Choosing N-representability conditions beyond P, Q and G: two C–H σ bonds and one Ge–C π bond of germene with its C–H4 bond stretched to 1.20 Å

Germene (CH₄Ge, SMILES C=[GeH2]), with its C–H4 bond stretched from 1.08 to 1.20 Å. Bond lengths in Å: C–Ge 1.80; C–H3 1.08. We keep 6 electrons in 6 delocalized RHF/def2-SVP orbitals, named by their main parts, and freeze the other 36. Filled in the mean field: 1 = σ(C–H3) + σ(C–H4), 2 = σ(C–H3) − σ(C–H4), 3 = π(C–Ge). Empty: 4 = π*(C–Ge), 5 = σ*(C–H4), 6 = σ*(C–H3).

H = Σ h_pq E_pq + ½ Σ (pq|rs)(E_pq E_rs − δ_qr E_ps), where E_pq = a_p†a_q + b_p†b_q, and a and b annihilate up and down electrons. Our bounds are for this finite model, defined by these rounded integrals, with h_pq = h_qp, (pq|rs) = (qp|rs) = (rs|pq) and all others zero. Repulsion integrals under 15 were replaced by their mean field. All energies are in millihartree.
h11 = −2911, h22 = −2635, h33 = −2046, h44 = −1803, h55 = −2016, h66 = −1955, h12 = −13, h15 = −269, h16 = −210, h25 = 184, h26 = −168, h34 = −542, h56 = −21
(11|11) = 597, (11|22) = 507, (11|33) = 351, (11|44) = 345, (11|55) = 500, (11|66) = 553, (22|22) = 517, (22|33) = 344, (22|44) = 331, (22|55) = 518, (22|66) = 478, (33|33) = 369, (33|44) = 356, (33|55) = 338, (33|66) = 354, (44|44) = 367, (44|55) = 332, (44|66) = 345, (55|55) = 608, (55|66) = 426, (66|66) = 625
(12|12) = 132, (13|13) = 26, (14|14) = 30, (15|15) = 76, (16|16) = 86, (25|25) = 101, (26|26) = 80, (34|34) = 111, (45|45) = 18, (56|56) = 35
(11|12) = 40, (11|15) = 73, (11|16) = 41, (11|25) = −45, (11|34) = 138, (11|56) = 31, (22|12) = −27, (22|15) = 27, (22|16) = 34, (22|26) = 34, (22|34) = 117, (22|56) = −17, (33|15) = 45, (33|16) = 40, (33|25) = −47, (33|26) = 52, (33|34) = 60, (44|15) = 52, (44|16) = 46, (44|25) = −49, (44|26) = 53, (44|34) = 45, (55|12) = −94, (55|15) = 36, (55|16) = 71, (55|25) = 28, (55|26) = 42, (55|34) = 126, (55|56) = −30, (66|12) = 105, (66|15) = 55, (66|25) = −87, (66|34) = 130, (66|56) = 34
(12|16) = −30, (12|25) = −51, (12|26) = −22, (12|56) = 38, (13|14) = 27, (13|45) = 15, (14|45) = 18, (15|16) = 34, (15|25) = −60, (15|26) = 32, (15|34) = 36, (15|56) = 16, (16|26) = 62, (16|34) = 30, (25|26) = −27, (25|34) = −27, (26|34) = 27, (26|56) = −30, (35|45) = 15

How cheaply can we bound the energy E of the lowest singlet to within 1? The variational 2-RDM (two-electron reduced density matrix) lower bound, or bootstrap, is a semidefinite program. Its unknowns are the one- and two-body moments (expectation values), and it minimizes ⟨H⟩ under conditions that the true state meets. The moments that it finds, the minimizer, need not be those of any state. They can be taken real, and averaged over spin rotations and the changes of orbitals' signs that leave H unchanged. We start with the sum rules ⟨N⟩ = 6, ⟨E_pq N⟩ = 6⟨E_pq⟩ and ⟨S²⟩ = 0, and with ⟨O†O⟩ ≥ 0 for every O that removes two electrons (the P condition), adds two (Q) or moves one (G). At each step we try further conditions, going on to larger ones, up to a limit, if none gains much. We shortlist them by their results, and from that list keep the cheapest that meets the target, or else the cheapest that gains at least half as much as the best.

For orbital 1, say, α1 = a1†a1, β1 = b1†b1, α1′ = 1 − α1, n1 = E11, m1 = 2 − n1, S1 is its spin, and z1, s1 and d1 project on zero, single and double occupation. A configuration lists the number of electrons in each orbital. The upper bound comes from a truncated configuration-interaction (CI) trial state, here multireference CISD (up to two electrons moved from 222000 or 220200), at −9274.70. Its main configurations, with their weights rounded down, are 222000 92.3%, 220200 5.4%, 202020 0.46%, 112020 0.29%, 112002 0.24%, 202002 0.19%. We build several such states with the help of full CI, which is affordable here, and pick one with a small error. Full CI also guides the search, by showing how much is left to gain. Numbers are computed in floating point unless they are called proved. Proved bounds are rounded outwards. Unproved energies and gains can be off by 1 in their last digit, as we round them so that they add up. Working uses the printed numbers, an expectation value given without working uses the unrounded moments, and a 0 may be a small number rounded.

Step 1. P, Q and G give −9279.68, which leaves a gap of 4.98. We show a few of the moments, rounded, in units of 10⁻⁴. We mostly pick ones that differ a lot from the trial state's, or that a test below depends on.
moment | meaning | trial state | minimizer
m1m3 | holes in orbital 1 times holes in π(C–Ge) | 44 | 219
m1n4 | holes in orbital 1 times electrons in π*(C–Ge) | 55 | 252
m3n4 | holes in π(C–Ge) times electrons in π*(C–Ge) | 2258 | 2404
n4n5 | electrons in π*(C–Ge) times electrons in σ*(C–H4) | 54 | 224
n5n6 | electrons in σ*(C–H4) times electrons in σ*(C–H3) | 20 | 148
E41² | a pair from orbital 1 to π*(C–Ge) | −316 | −1144
E51E43 | electrons from orbital 1 to σ*(C–H4) and from π(C–Ge) to π*(C–Ge) | −758 | −1105
Against the trial state, the minimizer changes the terms of H that move no electrons by +5.8. Among the others, it saves most on moving two electrons from orbital 1 and π(C–Ge) to π*(C–Ge) and σ*(C–H4) (−2.5), then a pair from orbital 1 to π*(C–Ge) (−2.5), then a pair from orbital 2 to σ*(C–H3) (−1.5).
With K = n4 + n5 + n6 electrons excited, ⟨K(K − 1)⟩/⟨K⟩ would be 1 for double excitations alone. It is 1.06 in the trial state and 1.57 in the minimizer, whose excitations come in larger bunches.

Erdahl's T1 condition is ⟨O†O + OO†⟩ ≥ 0 for any sum O of products of three annihilators. The three-body terms cancel. T2 is like T1, but for products of a creator followed by two annihilators. The negative eigenvalues of the whole T1 matrix, over spin orbitals, add up to −1797 in those units, with most weight on products of the orbitals 134 (7%), 344 (7%), 146 (6%) and 256 (6%). Those of T2 add up to −9106, led by 3†15 (4%), 1†34 (4%), 4†34 (3%) and 3†16 (3%).

To find the numbered tests, we scan thousands of simple inequalities at the minimizer, and pick a few that it breaks, favouring short ones with a large estimated gain.

(1) An odd number of electrons in orbital 1, π(C–Ge) and π*(C–Ge) leaves a net spin. With Y = m1 + m3 − n4 − 1 and T = S1 + S3 + S4, Y + 2Tz is odd, so its square is at least 1, and averaging over rotations gives 3Y² + 4T² ≥ 3.
⟨Y²⟩ = ⟨1 − m1 − m3 + 3 n4 + 2 z1 + 2 z3 + 2 d4 + 2 m1m3 − 2 m1n4 − 2 m3n4⟩ = 10000 − 227 − 1212 + 3(1213) + 2(95) + 2(595) + 2(598) + 2(219) − 2(252) − 2(2404) = 9902
⟨T²⟩ = ⟨¾ s1 + ¾ s3 + ¾ s4 + 2 S1·S3 + 2 S1·S4 + 2 S3·S4⟩ = ¾(38) + ¾(21) + ¾(16) + 2(−9) + 2(7) + 2(−13) = 26.25
⟨3Y² + 4T² − 3⟩ = 3(9902) + 4(26.25) − 30000 = −189, which is impossible. The trial state gives 3.3.

(2) This tests the amplitude for moving a pair from orbital 1 to π*(C–Ge) with the T1 operators u = a3a4b4 and v = a1b1a3, writing (u,v) for ⟨u†v + vu†⟩.
(u,u) = ⟨α3α4β4 + α3′α4′β4′⟩ = ⟨½ m3 + d4 − ½ m3n4⟩ = ½(1212) + 598 − ½(2404) = 2
(v,v) = ⟨α1β1α3 + α1′β1′α3′⟩ = ⟨1 − m1 − ½ m3 + z1 + ½ m1m3⟩ = 10000 − 227 − ½(1212) + 95 + ½(219) = 9371.5
(u,v) = ⟨a4†b4†b1a1⟩ = ⟨½ E41²⟩ = ½(−1144) = −572
For O = 20u + v, (O,O) = 400(2) + 9371.5 + 40(−572) = −12708.5, which is impossible. The trial state gives 4183. Mixing in 12708.5/16891.5 ≈ 75% of the trial state would repair it, so alone it can close at most that much of the gap.

(3) This tests the amplitude for moving a pair from orbital 1 to π*(C–Ge) with the T2 operators u = E14a3 and v = E41a3.
(u,u) = ⟨m3 − ½ m1m3 + ½ m1n4 − ½ m3n4 − 2 S1·S4⟩ = 1212 − ½(219) + ½(252) − ½(2404) − 2(7) = 12.5
(v,v) = ⟨2 − m1 − m3 − n4 + ½ m1m3 + ½ m1n4 + ½ m3n4 − 2 S1·S4⟩ = 20000 − 227 − 1212 − 1213 + ½(219) + ½(252) + ½(2404) − 2(7) = 18771.5
(u,v) = ⟨E41²⟩ = −1144
For O = 17u + v, (O,O) = 289(12.5) + 18771.5 + 34(−1144) = −16512, which is impossible. The trial state gives 14133. So alone it can close at most 16512/30645 ≈ 54% of the gap.

Three sets in braces give the orbitals for each of O's three factors. Doublet or quartet limits O to that spin.
A condition's cost is its number of Lagrange multipliers: one for an equation or inequality, and r(r + 1)/2 for each spin block with r rows, which makes 2034 for P, Q and G. Its least eigenvalue is that of its matrix at the current minimizer, in the moments' units, with a row for each distinct product of operators. Its gain is the rise in the bound when we add it and solve again.
To search for good orbitals for a type of condition, we estimate the gains of many choices, solve with up to three of the most promising, and list the best. Other candidates may just take the orbitals of a numbered test. In all we solve with 10 conditions, and list 7.
condition | cost | least eigenvalue | gain
(3) alone | 1 | – | 0.13
(2) alone | 1 | – | 0.53
(1) for every choice of orbitals | 20 | – | 0.07
T2 on {1,4}†{3}{1,4} | 46 | −29 | 0.37
T2 on {1,5,6}†{3,4}{3,4} | 84 | −45 | 0.82
quartet T2 on {1,2,3,4,5}†{1,4}{3,4} | 120 | −38 | 0.70
T1 on {1,2}{5,6}{1,2,5,6} | 146 | −30 | 1.26
We keep T2 on {1,5,6}†{3,4}{3,4}, and the gap falls to 4.16.

Step 2.
moment | meaning | trial state | minimizer
m1n4 | holes in orbital 1 times electrons in π*(C–Ge) | 55 | 174
m1n6 | holes in orbital 1 times electrons in σ*(C–H3) | 151 | 241
m2n6 | holes in orbital 2 times electrons in σ*(C–H3) | 163 | 284
n5n6 | electrons in σ*(C–H4) times electrons in σ*(C–H3) | 20 | 160
E51E43 | electrons from orbital 1 to σ*(C–H4) and from π(C–Ge) to π*(C–Ge) | −758 | −1093
⟨K(K − 1)⟩/⟨K⟩ is 1.41, against 1.06 in the trial state.

The negative eigenvalues of T1 add up to −1223, led by 146 (8%), 256 (7%), 235 (7%) and 334 (6%). Those of T2 add up to −6127, led by 1†34 (3%), 4†34 (3%), 3†15 (3%) and 3†16 (3%).

(4) This tests the amplitude for moving two electrons from orbital 2 and σ*(C–H4) to orbital 1 and σ*(C–H3) with the T1 operators u = a1a2b6, v = a1b2a6 and w = a2b2a5.
(u,u) = ⟨α1α2β6 + α1′α2′β6′⟩ = ⟨½ n6 + ¼ m1m2 − ¼ m1n6 − ¼ m2n6 + ⅓ S1·S2 − ⅓ S1·S6 − ⅓ S2·S6⟩ = −2, which is already impossible
(v,v) = ⟨α1β2α6 + α1′β2′α6′⟩ = ⟨½ n6 + ¼ m1m2 − ¼ m1n6 − ¼ m2n6 − ⅓ S1·S2 + ⅓ S1·S6 − ⅓ S2·S6⟩ = 17
(w,w) = ⟨α2β2α5 + α2′β2′α5′⟩ = ⟨½ n5 + z2 − ½ m2n5⟩ = 58
(u,v) = ⟨−a2†b6†b2a6⟩ = ⟨⅔ S2·S6⟩ = 1
(u,w) = ⟨a1†b6†b2a5⟩ = ⟨⅙ E12E65 + ⅓ E62E15⟩ = 25
(v,w) = ⟨a1†a6†a5a2⟩ = ⟨⅙ E12E65 − ⅙ E62E15⟩ = −35
For O = u − v − w, (O,O) = −2 + 17 + 58 − 2(1) − 2(25) + 2(−35) = −49, which is impossible. The trial state gives 19.5. So alone it can close at most 49/68.5 ≈ 72% of the gap.

(5) This tests the amplitude for moving an electron from orbital 1 to orbital 2 with the T2 operators u = E52a6, v = E51a6 and w = E25a6.
(u,u) = ⟨n6 + ½ m2n5 − ½ m2n6 − ½ n5n6 − 2 S2·S5⟩ = 160
(v,v) = ⟨n6 + ½ m1n5 − ½ m1n6 − ½ n5n6 − 2 S1·S5⟩ = 155
(w,w) = ⟨2 − m2 − n5 − n6 + ½ m2n5 + ½ m2n6 + ½ n5n6 − 2 S2·S5⟩ = 19692
(u,v) = ⟨½ E21n6 + E51E25⟩ = −176
(u,w) = ⟨E52²⟩ = −1506
(v,w) = ⟨E51E52⟩ = 815
For O = 19u + 14v + w, (O,O) = 361(160) + 196(155) + 19692 + 532(−176) + 38(−1506) + 28(815) = −20208, which is impossible. The trial state gives 8096. So alone it can close at most 20208/28304 ≈ 71% of the gap.

T2′ extends T2 by letting each of its two squares add its own single annihilators, on any of the same orbitals, to O. Braces limit O to some orbitals. We can ask that a few orbitals have a positive reduced density matrix, with only the electron numbers and spins that the other orbitals can complete. Its higher moments are new unknowns, shared with any other condition on those orbitals. A density matrix has a row for each allowed state. Higher moments are chosen to make the least eigenvalue as large as possible, even where kept conditions share them.
We solve with 18 conditions, and list 10.
condition | cost | least eigenvalue | gain
(4) alone | 1 | – | 0.12
(5) alone | 1 | – | 0.09
T1 on {2}{1,2}{5,6} | 24 | −22 | 0.40
T1 on {1,2}{5,6}{5,6} | 39 | −23 | 0.46
T2′ on {3,4} | 81 | −4.5 | 0.04
T2 on {2,5}†{6}{1,2,5} | 99 | −19 | 0.12
quartet T2 on {1,2,3,4,5}†{1,4}{3,4} | 120 | −24 | 0.39
T2 on {1,4}†{1,4}{3,4} | 126 | −23 | 0.24
T1 on {1,2}{5,6}{1,2,5,6} | 146 | −25 | 0.90
density matrices of all pairs | 225 | −2.3 | 0.05
We keep T1 on {1,2}{5,6}{5,6}, and the gap falls to 3.70.

Step 3.
moment | meaning | trial state | minimizer
m1n5 | holes in orbital 1 times electrons in σ*(C–H4) | 165 | 264
m3n6 | holes in π(C–Ge) times electrons in σ*(C–H3) | 35 | 149
n5n6 | electrons in σ*(C–H4) times electrons in σ*(C–H3) | 20 | 150
E41² | a pair from orbital 1 to π*(C–Ge) | −316 | −990
E41E53 | electrons from orbital 1 to π*(C–Ge) and from π(C–Ge) to σ*(C–H4) | 265 | −79
⟨K(K − 1)⟩/⟨K⟩ is 1.42, against 1.06 in the trial state.

The negative eigenvalues of T1 add up to −1230, led by 345 (7%), 346 (7%), 125 (7%) and 146 (6%). Those of T2 add up to −5766, led by 1†34 (4%), 4†34 (3%), 3†15 (3%) and 3†16 (3%).

(6) This tests the amplitude for moving a pair from π(C–Ge) to π*(C–Ge) with the T1 operators u = b1a2a5, v = a1b1a5, w = a3b3a5 and x = a4b4a5.
(u,u) = ⟨β1α2α5 + β1′α2′α5′⟩ = ⟨½ n5 + ¼ m1m2 − ¼ m1n5 − ¼ m2n5 − ⅓ S1·S2 − ⅓ S1·S5 + ⅓ S2·S5⟩ = 24
(v,v) = ⟨α1β1α5 + α1′β1′α5′⟩ = ⟨½ n5 + z1 − ½ m1n5⟩ = 81
(w,w) = ⟨α3β3α5 + α3′β3′α5′⟩ = ⟨½ n5 + z3 − ½ m3n5⟩ = 631
(x,x) = ⟨α4β4α5 + α4′β4′α5′⟩ = ⟨1 − n4 − ½ n5 + d4 + ½ n4n5⟩ = 9309
(u,v) = ⟨a2†a1β1′ − a2†a1α5⟩ = ⟨½ E21m1 − ⅙ E21n5 + ⅙ E51E25⟩ = −50
(u,w) = ⟨−a3†b3†b1a2⟩ = ⟨−½ E31E32⟩ = 0
(u,x) = ⟨−a4†b4†b1a2⟩ = ⟨−½ E41E42⟩ = −40
(v,w) = ⟨a3†b3†b1a1⟩ = ⟨½ E31²⟩ = 106
(v,x) = ⟨a4†b4†b1a1⟩ = ⟨½ E41²⟩ = −495
(w,x) = ⟨a4†b4†b3a3⟩ = ⟨½ E43²⟩ = −2290
For O = 20u + 15v + 5w + 2x, (O,O) = 400(24) + 225(81) + 25(631) + 4(9309) + 600(−50) + 200(0) + 80(−40) + 150(106) + 60(−495) + 20(−2290) = −11964, which is impossible. The trial state gives 5706.

We solve with 35 conditions, and list 12. From a long list like this one we also drop some at random, but never the best of all.
condition | cost | least eigenvalue | gain
(6) with any coefficients | 10 | −19 | 0.29
T2 on {1,3,4}†{3}{1,4} | 99 | −21 | 0.31
quartet T2 on {1,2,3,4,5}†{1,4}{3,4} | 120 | −24 | 0.39
T1 on {3}{1,4,5}{1,4,5,6} | 141 | −26 | 0.29
T1 on {5}{1,3,4}{1,2,3,4} | 141 | −24 | 0.43
T1 on {1,2}{5,6}{1,2,5,6} | 146 | −19 | 0.44
T1 on {1,2,5,6} | 220 | −20 | 0.54
T2′ on {1,3,4,5}†{3}{1,4} | 336 | −22 | 0.39
T2 on {1,3,4,5}†{3}{1,4,5} | 378 | −27 | 0.60
density matrix of {1,2,5,6} | 860 | −1.4 | 1.89
T1 on {1,2,4,5,6} | 875 | −33 | 1.35
T2 on {1,2,3,4,5}†{3,4}{1,3,4} | 940 | −31 | 0.69
We keep the density matrix of {1,2,5,6}, and the gap falls to 1.81.

Step 4. The unit is now 10⁻⁵.
moment | meaning | trial state | minimizer
m1n4 | holes in orbital 1 times electrons in π*(C–Ge) | 548 | 1030
m3n5 | holes in π(C–Ge) times electrons in σ*(C–H4) | 544 | 1329
n4n5 | electrons in π*(C–Ge) times electrons in σ*(C–H4) | 540 | 1335
E13E54 | electrons from π(C–Ge) to orbital 1 and from π*(C–Ge) to σ*(C–H4) | −66 | −341
E41E53 | electrons from orbital 1 to π*(C–Ge) and from π(C–Ge) to σ*(C–H4) | 2645 | 322
Against the trial state, the minimizer changes the terms of H that move no electrons by +3.88. Among the others, it saves most on moving two electrons from orbital 1 and π(C–Ge) to π*(C–Ge) and σ*(C–H4) (−0.77), then a pair from orbital 1 to π*(C–Ge) (−0.70), then a pair from orbital 2 to σ*(C–H4) (−0.48).

The negative eigenvalues of T1 add up to −4545, led by 235 (15%), 146 (13%), 344 (7%) and 135 (6%). Those of T2 add up to −16378, led by 4†34 (6%), 4†25 (6%), 3†34 (6%) and 1†34 (5%).

(7) This tests the amplitude for moving two electrons from orbital 1 and π*(C–Ge) to π(C–Ge) and σ*(C–H4) with the T1 operators u = b1a3a4, v = a1b3a4 and w = a3b3a5.
(u,u) = ⟨β1α3α4 + β1′α3′α4′⟩ = ⟨½ n4 + ¼ m1m3 − ¼ m1n4 − ¼ m3n4 − ⅓ S1·S3 − ⅓ S1·S4 + ⅓ S3·S4⟩ = 4
(v,v) = ⟨α1β3α4 + α1′β3′α4′⟩ = ⟨½ n4 + ¼ m1m3 − ¼ m1n4 − ¼ m3n4 − ⅓ S1·S3 + ⅓ S1·S4 − ⅓ S3·S4⟩ = 229
(w,w) = ⟨α3β3α5 + α3′β3′α5′⟩ = ⟨½ n5 + z3 − ½ m3n5⟩ = 6320
(u,v) = ⟨−a1†b3†b1a3⟩ = ⟨⅔ S1·S3⟩ = −43
(u,w) = ⟨−a5†b3†b1a4⟩ = ⟨−⅓ E31E54 − ⅙ E51E34⟩ = 357
(v,w) = ⟨a3†a5†a4a1⟩ = ⟨⅙ E31E54 − ⅙ E51E34⟩ = −906
For O = 19u − v − w, (O,O) = 361(4) + 229 + 6320 − 38(−43) − 38(357) + 2(−906) = −5751, which is impossible. The trial state gives 3407.

(8) This tests the amplitude for moving two electrons from orbital 1 and π*(C–Ge) to π(C–Ge) and σ*(C–H4) with the T2′ operators u = E13a4, v = E45a4, w = a3E35 and x = E54a4.
(u,u) = ⟨m3 − ½ m1m3 + ½ m1n4 − ½ m3n4 − 2 S1·S3⟩ = 398
(v,v) = ⟨n4 − d4 − 2 S4·S5⟩ = 6258
(w,w) = ⟨m3 − z3 − 2 S3·S5⟩ = 5897
(x,x) = ⟨½ n5 + d4 − ½ n4n5⟩ = 6359
(u,v) = ⟨E13E54⟩ = −341
(u,w) = ⟨−½ E53E14⟩ = 47
(u,x) = ⟨½ E31E54⟩ = −1262
(v,w) = ⟨−¼ m3n4 + S3·S4⟩ = −6035
(v,x) = ⟨½ E54²⟩ = −309
(w,x) = 0
For O = 4u + 4v + 4w + x, (O,O) = 16(398) + 16(6258) + 16(5897) + 6359 + 32(−341) + 32(47) + 8(−1262) + 32(−6035) + 8(−309) + 8(0) = −7889, which is impossible. The trial state gives 4083. So alone it can close at most 7889/11972 ≈ 66% of the gap.

We solve with 16 conditions, and list 8.
condition | cost | least eigenvalue | gain
(8) alone | 1 | – | 0.04
(7) with any coefficients | 6 | −17 | 0.03
T2′ on {3,4} | 81 | −12 | 0.02
quartet T2 on {1,4,5}†{1,4,5}{3,4,5} | 171 | −140 | 0.34
T2 on {1,3,4,5}†{1,3,4}{1,3,4} | 744 | −102 | 0.44
T1 on {1,3,4}{1,3,5,6}{3,4,5,6} | 796 | −181 | 0.51
density matrix of {1,3,4,5} | 860 | −7.3 | 0.77
T1 on {1,2,4,5,6} | 875 | −99 | 0.12
The last addition has cut the gain of T1 on {1,2,4,5,6} from 1.35 to 0.12. We keep T2 on {1,3,4,5}†{1,3,4}{1,3,4}, and the gap falls to 1.37.

Step 5. The unit is now 10⁻⁴.
moment | meaning | trial state | minimizer
n5 | electrons in σ*(C–H4) | 240 | 262
m3n4 | holes in π(C–Ge) times electrons in π*(C–Ge) | 2258 | 2302
m3n5 | holes in π(C–Ge) times electrons in σ*(C–H4) | 54 | 82
E41E45 | electrons from orbital 1 to π*(C–Ge) and from σ*(C–H4) to π*(C–Ge) | 0 | −37
E51E43 | electrons from orbital 1 to σ*(C–H4) and from π(C–Ge) to π*(C–Ge) | −758 | −854

The negative eigenvalues of T1 add up to −227, led by 235 (16%), 146 (10%), 345 (9%) and 344 (8%). Those of T2 add up to −949, led by 4†34 (8%), 3†34 (7%), 4†25 (6%) and 5†45 (5%).

(9) This tests the amplitude for moving two electrons from orbital 1 and σ*(C–H4) to π*(C–Ge) with the T1 operators u = a3a4b4, v = a1a3b5, w = b1a3a5 and x = a1b1a4.
(u,u) = ⟨α3α4β4 + α3′α4′β4′⟩ = ⟨½ m3 + d4 − ½ m3n4⟩ = 4
(v,v) = ⟨α1α3β5 + α1′α3′β5′⟩ = ⟨½ n5 + ¼ m1m3 − ¼ m1n5 − ¼ m3n5 + ⅓ S1·S3 − ⅓ S1·S5 − ⅓ S3·S5⟩ = 86
(w,w) = ⟨β1α3α5 + β1′α3′α5′⟩ = ⟨½ n5 + ¼ m1m3 − ¼ m1n5 − ¼ m3n5 − ⅓ S1·S3 − ⅓ S1·S5 + ⅓ S3·S5⟩ = 91
(x,x) = ⟨α1β1α4 + α1′β1′α4′⟩ = ⟨½ n4 + z1 − ½ m1n4⟩ = 595
(u,v) = ⟨−a4†b4†b5a1⟩ = ⟨−½ E41E45⟩ = 19
(u,w) = ⟨a4†b4†b1a5⟩ = ⟨½ E41E45⟩ = −19
(u,x) = ⟨−a3†b4†b1a1⟩ = ⟨−½ E31E41⟩ = 3
(v,w) = ⟨−a1†b5†b1a5⟩ = ⟨⅔ S1·S5⟩ = −12
(v,x) = ⟨−a3†b5†b1a4⟩ = ⟨−⅙ E31E54 − ⅓ E51E34⟩ = −63
(w,x) = ⟨−a3†a5†a4a1⟩ = ⟨−⅙ E31E54 + ⅙ E51E34⟩ = 81
For O = 16u − 3v + 3w − x, (O,O) = 256(4) + 9(86) + 9(91) + 595 − 96(19) + 96(−19) − 32(3) − 18(−12) + 6(−63) − 6(81) = −1180, which is impossible. The trial state gives 2149.

We solve with 14 conditions, and list 7.
condition | cost | least eigenvalue | gain
(9) with any coefficients | 10 | −4.3 | 0.02
T2′ on {1,2} | 81 | 10 | 0.00
T1 on {1,3}{1,4}{4,5} | 88 | −4.9 | 0.03
quartet T2 on {1,2,3,4,5}†{1,4,5}{3,4,5} | 465 | −14 | 0.17
T1 on {1,3,4}{3,4,5}{1,2,4,5} | 650 | −15 | 0.18
T2 on {1,4,5}†{4,5}{1,3,4} | 681 | −13 | 0.09
density matrix of {1,3,4,5} | 860 | −0.56 | 0.33
We keep quartet T2 on {1,2,3,4,5}†{1,4,5}{3,4,5}, and the gap falls to 1.20.

Step 6.
moment | meaning | trial state | minimizer
m1m3 | holes in orbital 1 times holes in π(C–Ge) | 44 | 87
m3n5 | holes in π(C–Ge) times electrons in σ*(C–H4) | 54 | 127
n4n5 | electrons in π*(C–Ge) times electrons in σ*(C–H4) | 54 | 125
E51E43 | electrons from orbital 1 to σ*(C–H4) and from π(C–Ge) to π*(C–Ge) | −758 | −843
E52E43 | electrons from orbital 2 to σ*(C–H4) and from π(C–Ge) to π*(C–Ge) | 566 | 650

The negative eigenvalues of T1 add up to −75, led by 345 (16%), 235 (9%), 146 (8%) and 134 (7%). Those of T2 add up to −407, led by 4†34 (12%), 3†34 (9%), 3†14 (5%) and 2†34 (4%).

Three-positivity is ⟨O†O⟩ ≥ 0 for every O with terms of degree one and three, with the three-body moments as new unknowns.
We solve with 26 conditions, and list 12.
condition | cost | least eigenvalue | gain
T2 on {1,2,5,6}†{3,4}{3,4} | 146 | −4.0 | 0.00
T1 on {4,5}{1,2,3}{1,2,3} | 192 | −0.48 | 0.00
T2′ on {1,3,4} | 606 | −0.01 | 0.00
quartet T2 on {2,3,4,5}†{1,3,4,5}{2,3,4,5} | 820 | −8.8 | 0.01
density matrix of {1,3,4,5} | 860 | −0.51 | 0.16
T1 on {1,2,3,4,5} | 875 | −8.2 | 0.06
three-positivity on {1,3,4} | 1094 | −0.65 | 0.00
T2 on {1,3,4,5}†{3,4,5}{1,3,4,5} | 2130 | −0.91 | 0.01
all of T1 | 2695 | −10 | 0.09
quartet T2 | 4095 | −9.6 | 0.06
three-positivity on {1,3,4,5} | 5732 | −9.9 | 0.12
T2′ on {1,2,4,5,6} | 10455 | −1.0 | 0.05
We keep the density matrix of {1,3,4,5}, and the gap falls to 1.04.

Step 7.
moment | meaning | trial state | minimizer
m1 | holes in orbital 1 | 175 | 187
m2 | holes in orbital 2 | 235 | 249
n5 | electrons in σ*(C–H4) | 240 | 255
E51E43 | electrons from orbital 1 to σ*(C–H4) and from π(C–Ge) to π*(C–Ge) | −758 | −835
E61E43 | electrons from orbital 1 to σ*(C–H3) and from π(C–Ge) to π*(C–Ge) | −526 | −603
Against the trial state, the minimizer changes the terms of H that move no electrons by +2.42. Among the others, it saves most on moving two electrons from orbital 1 and π(C–Ge) to π*(C–Ge) and σ*(C–H4) (−0.55), then two electrons from orbital 1 and π(C–Ge) to π*(C–Ge) and σ*(C–H3) (−0.46), then two electrons from orbital 2 and π(C–Ge) to π*(C–Ge) and σ*(C–H3) (−0.42).

The negative eigenvalues of T1 add up to −15, led by 344 (22%), 256 (14%), 345 (7%) and 156 (7%). Those of T2 add up to −146, led by 4†34 (20%), 3†34 (17%), 4†44 (6%) and 2†34 (4%).

condition | cost | least eigenvalue | gain
all of T1 | 2695 | −2.4 | 0.01
T2′ on {1,2,4,5,6} | 10455 | −0.46 | 0.01
three-positivity on {1,2,4,5,6} | 21330 | −0.67 | 0.09
We keep three-positivity on {1,2,4,5,6}, and the gap falls to 0.95.

These seven additions cost 24382, and meet the target. Leaving out each addition in turn would lose 0.00, 0.00, 0.01, 0.00, 0.00, 0.13 and 0.09. So the density matrix of {1,2,5,6}, the costliest that the target can spare, could now be dropped, which would save 860 and leave a gap of 0.96. For comparison, P, Q and G would leave 1.40 with all of T1 at a cost of 2695, or 0.63 with all of T2′ at a cost of 30201.

For the conditions that we kept, the Lagrange multipliers write H as a constant plus terms with nonnegative expectation values (a sum-of-squares certificate, too long to print). Rounding them and the trial state, checking in exact arithmetic and rounding the result outwards proves −9275.65 ≤ E ≤ −9274.69.
Evaluating the certificate in the trial state shows where the remaining gap is, rounded so as to add up: 0.66 in G, 0.07 in the density matrix of {1,2,5,6}, 0.09 in the density matrix of {1,3,4,5} and 0.13 in three-positivity on {1,2,4,5,6}. The other conditions have under 0.01 each. Full CI gives −9275.23, so 0.53 of the gap is the trial state's own error.